Three different atoms in a one-dimensional trap

Atoms A, B and C of masses 3, 1 and 2 move on a continuous line, each in a harmonic trap with ħ = ω = 1. Pairs repel by gδ(x − x′), with g(AB) = 3, g(AC) = 10 and g(BC) = 10. E is the third level of odd parity of the internal motion, without the centre of mass's ½.

Bounds are rounded outwards (lower ones down, upper ones up). Gaps come from the printed numbers.

In mass-scaled coordinates this is a plane oscillator, where a pair of reduced mass μ makes a δ line of strength γ = g√μ: 3√(3/4) = 2.5981 for AB, 10√(6/5) = 10.954 for AC and 10√(2/3) = 8.1650 for BC. Each ordering fills a wedge of angle φ, with cos²φ = (3/4) × (6/5)/3² = 1/10 (71.57°) for BAC, cos²φ = (3/4) × (2/3)/1² = 1/2 (45.00°) for ABC and cos²φ = (6/5) × (2/3)/2² = 1/5 (63.43°) for ACB. Free levels are 2, 2, 4, 4, 4, 4, 6, 6, …, and hard cores on all three pairs give 1 + 180°/45.00° in ABC, so 4 ≤ E ≤ 5.

Weinstein weakens each line by letting it act on only n Hermite modes. With G their free resolvent, each negative eigenvalue of 1/γ + G(ε) is a level lifted above ε. One mode for each line lifts this level by less than 0.01.

Rayleigh–Ritz with polynomials in each wedge's polar coordinates gives upper bounds. Gaps are relative to the shift from 4, about 0.436.
n | trial functions | lower | upper | gap | time
1 | hard cores | 4.00 | 5.00 | 229% | 90 ms
2 | 18 | 4.43 | 4.66 | 53% | 0.13 s
4 | 60 | 4.43602 | 4.43623 | 0.048% | 0.16 s
8 | 126 | 4.436128 | 4.436142 | 0.0032% | 0.23 s
16 | 270 | 4.4361393 | 4.4361413 | 0.00046% | 0.44 s
32 | 432 | 4.43614087 | 4.43614121 | 7.8×10⁻⁵% | 1.1 s
So 4.43614087 ≤ E ≤ 4.43614121. Eight modes give 4.035 without AB (whose trial ⟨V⟩ is 0.258), 4.196 without AC (whose trial ⟨V⟩ is 0.002) and 4.155 without BC (whose trial ⟨V⟩ is 0.089).

The same methods enclose the other low levels of this symmetry.
level | free | bounds (lower at n = 8) | all cores hard
lowest | 2 | [3.170824, 3.170884] | 1 + 180°/71.57° ≈ 3.515 in BAC
second | 2 | [3.638321, 3.638400] | 1 + 180°/63.43° ≈ 3.838 in ACB
fourth | 4 | [5.11702, 5.11725] | 3 + 180°/71.57° ≈ 5.515 in BAC
fifth | 4 | [5.59468, 5.59506] | 3 + 180°/63.43° ≈ 5.838 in ACB
sixth | 4 | [5.696320, 5.696327] | 1 + 360°/71.57° ≈ 6.030 in BAC

Scaling all couplings:
g(AB), g(AC), g(BC) | lower at n = 16 | upper
0.3, 1, 1 | 4.0380935 | 4.0380936
1.5, 5, 5 | 4.2230137 | 4.2230148
6, 20, 20 | 4.6655877 | 4.6655890
30, 100, 100 | 4.9284314 | 4.9284317